Quantum free energy of scalar vibrations on the simple cubic lattice with third neighbours at T = 1/4

The infinite simple cubic lattice with third neighbours has a site at each integer (r₁,r₂,r₃). Sites that differ by (1,0,0), (0,1,0) or (0,0,1) share a bond of type 1, and those that differ by (1,−1,−1), (1,−1,1), (1,1,−1) or (1,1,1) share a bond of type 2. Each site has one displacement u, with mass 1. Bonds have energy ½κ(u − u′)², with κ = 3 on type 1 and 1 on type 2. With ħ and Boltzmann's constant 1, bound W, the excess of the quantum over the classical free energy per mode.

Bounds are rounded outwards (lower ones down, upper ones up), and the gaps between them come from the printed numbers.

W is the mean of g = T ln(sinh y/y), y = 2√x, over the eigenvalues x = ω² of D, the matrix of force constants. As a sum of T ln(1 + x/ν²) over Matsubara frequencies ν, g(x) has derivatives of alternating sign. The largest absolute row sum of D is 52, so x ≤ 52.

Summing the squares in a row of Dᵏ gives the diagonal of D²ᵏ.
D²: 26² + 6×3² + 8×1² = 738; D⁴: 738² + 6×156² + 8×52² + 12×30² + 6×13² + 24×6² + 12×2² + 8×1² = 725026.

For k = 0, 1, …, the moments mₖ = ⟨xᵏ⟩ begin 1, 26, 738, 22412, 725026, 24933636, 908325516, 34849931688. The means of (52 − x)xᵏ begin 26, 614, 15964, 440398, 12767716, 388223556.

A Gauss, Radau or Lobatto rule replaces the spectrum by a few weighted nodes with the same moments up to order K, fixing none, one or both ends of x's range as nodes. The others are the roots of a polynomial that is orthogonal under the weight which vanishes at those ends. The rule integrates a Hermite interpolant of g, whose remainder has one sign, so rules with a node at 0 give lower bounds and the others upper bounds.
K = 1: Lobatto gives (1/2) g(0) + (1/2) g(52), so W ≥ 1.382.
   Gauss gives g(26), so W ≤ 1.796.
K = 2: Radau gives (31/369) g(0) + (338/369) g(369/13), so W ≥ 1.739.
   Radau gives (338/369) g(307/13) + (31/369) g(52) ≈ 1.5462 + 0.2323, so W ≤ 1.779.
K = 3: Lobatto gives (31/676) g(0) + (307/338) g(26) + (31/676) g(52) ≈ 0 + 1.6310 + 0.1268, so W ≥ 1.757.
   Gauss, from the roots of x² − 52x + 614, gives 0.5000 g(26 − √62) + 0.5000 g(26 + √62) ≈ 0.710 + 1.062, so W ≤ 1.772.
K = 4: Radau, from the roots of 9517x² − 577655x + 8192861, gives 0.02409 g(0) + 0.721128 g(22.5916) + 0.25478 g(38.106) ≈ 0 + 1.1828 + 0.5821, so W ≥ 1.7649.
   Radau, from the roots of 9517x² − 412113x + 3888769, gives 0.25478 g(13.894) + 0.7211 g(29.41) + 0.02409 g(52) ≈ 0.30274 + 1.40060 + 0.06661, so W ≤ 1.7700.
K = 5: Lobatto, from the roots of 307x² − 15964x + 194865, gives 0.01634 g(0) + 0.4836630 g(19.57656) + 0.4836630 g(32.42344) + 0.016337 g(52) ≈ 0 + 0.722547 + 0.999076 + 0.045173, so W ≥ 1.7667.
   Gauss, from the roots of 31x³ − 2418x² + 54579x − 329342, gives 0.11594 g(9.6480) + 0.768126 g(26) + 0.115937 g(42.3520) ≈ 0.10703 + 1.37930 + 0.28278, so W ≤ 1.7692.

Gaps are relative to the last row's midpoint, W ≈ 1.77, and some odd K are skipped.
K | W ≥ | W ≤ | gap/W
6 | 1.76787 | 1.76887 | 0.056%
7 | 1.76820 | 1.76872 | 0.029%
8 | 1.76839 | 1.76866 | 0.015%
10 | 1.768516 | 1.768593 | 0.0044%
12 | 1.768550 | 1.768576 | 0.0015%
14 | 1.7685608 | 1.7685692 | 0.00047%
16 | 1.7685642 | 1.7685672 | 0.00017%
These rules and 16 exact moments took 0.1 s. The Wigner–Kirkwood series begins 13/3 − 82/5 + 358592/2835 − 5800208/4725 ≈ −1113, with growing terms. At K = 8, knowing only x ≤ 104 gives W ≤ 1.76870, and having no ceiling W ≤ 1.76872, which multiply the gap by 1.1 and 1.2.

The derivatives of √x and ln x alternate too, so the K = 16 rules put the zero-point energy per mode at 2.51427 ≤ ⟨ω⟩/2 ≤ 2.51448. For the classical free energy T⟨ln(ω/T)⟩ they give only the upper bound 0.7459, since the lower rule has a node at ω = 0.